Casimir inequalities for a spin-½ Heisenberg strip with four sites, one square and two hexagons per cell

Each cell n ∈ ℤ has spins aₙ, bₙ, cₙ and dₙ of length ½ (ħ = 1), and

H = Σₙ [aₙ·bₙ + bₙ·cₙ + aₙ·dₙ + dₙ·cₙ₊₁ + bₙ·aₙ₊₁ + cₙ·bₙ₊₁].

Bound the ground-state energy per cell, e, in exact rationals by adding angular momenta.

Bounds and percentage ranges are rounded outwards (lower ends down, upper ends up). The gap and percentages come from the printed bounds.

Averaged over n, let x = ⟨aₙ·bₙ + bₙ·cₙ⟩/2, y = ⟨aₙ·dₙ + dₙ·cₙ₊₁⟩/2 and z = ⟨bₙ·aₙ₊₁ + cₙ·bₙ₊₁⟩/2, so that e = 2x + 2y + 2z. A block here is two groups of spins, with one coupling inside each and one between them. The pairs in a group of total length A add up to [A(A + 1) − Σs(s + 1)]/2, and groups of lengths A ≥ B have a scalar product in [−B(A + 1), AB]. A block's lowest level, averaged over its images under the lattice's symmetries, is a linear inequality on the means, and a linear program combines these.

Single bonds give x ≥ −3/4, y ≥ −3/4 and z ≥ −3/4, so e ≥ −3/2 − 3/2 − 3/2 = −9/2 = −4.5.

Blocks of three spins:
- b₁·(a₁ + c₁) ≥ −½×(1 + 1), so x ≥ −1/2 (the last optimum had −3/4).
- d₁·(a₁ + c₂) ≥ −½×(1 + 1), so y ≥ −1/2 (was −3/4).
- b₂·(c₁ + a₃) ≥ −½×(1 + 1), so z ≥ −1/2 (was −3/4).
Then e = 2x + 2y + 2z ≥ −1 − 1 − 1 = −3. An optimal point is x = −1/2, y = −1/2, z = −1/2.

Blocks of four spins:
- a₂·(b₁ + b₂ + d₂) ≥ −½×(3/2 + 1), so x + y + z ≥ −5/4 (was −3/2).
Then e = 2(x + y + z) ≥ −5/2 = −2.5. An optimal point is x = −1/4, y = −1/2, z = −1/2. Such blocks of five or six gain nothing in x, y and z alone.

All two-group blocks of up to six among seven consecutive spins (ordered a₁, b₁, c₁, d₁, a₂, …), with 15 unknowns, stay at −5/2.

From above, take products of blocks in which two groups at full length are coupled to their least total spin. The projection theorem gives the moments, and a bond between blocks has their product. Periods of 1 and 2 cells were searched.
- Single spins, repeated every cell: point a₁, c₁ up and b₁, d₁ down. Then x = −1/4, y = −1/4 and z = −1/4, so e ≤ −3/2 = −1.5.
- Pairs: nothing lower was found.
- Up to five spins, repeated every two cells: couple a₁ + c₂ (spin 1) with d₁ to total spin ½, pointing up, so that, for example, ⟨a₁·d₁⟩ = −1/2, ⟨aᶻ₁⟩ = 1/3 and ⟨dᶻ₁⟩ = −1/6; couple b₁ + b₂ + d₂ (spin 3/2) with c₁ + a₂ (spin 1) to total spin ½, pointing down, so that, for example, ⟨b₁·c₁⟩ = −5/12, ⟨bᶻ₁⟩ = −5/18 and ⟨cᶻ₁⟩ = 1/6. Then x = (−2×5/54 − 2×5/12)/4 = −55/216, y = (−2×1/2 − 5/12 − 5/108)/4 = −79/216 and z = (−2×5/12 − 2×5/54)/4 = −55/216, so e ≤ −7/4 = −1.75.

Numerically, weighted clusters of 13 spins certify e ≥ −2.296 (0.4 s for the best cluster tried), and a matrix-product state of bond dimension 32 certifies e ≤ −2.198 (1 s). The gap between the rational bounds −5/2 and −7/4 is 0.750, about 34% of |e| ≈ 2.198. By the numerical bounds, the rational lower bound's own error is 27 to 41% of that gap.

The matrix-product state has x = −0.345, y = −0.433 and z = −0.321 (uncertified).

With coupling J on the z bonds, e = 2x + 2y + 2Jz. The inequalities above give:

J | optimal x, y, z | e ≥
0 to 1 | −1/2, −1/2, −1/4 | −2 − (1/2)J
1 to 4 | −1/4, −1/2, −1/2 | −3/2 − J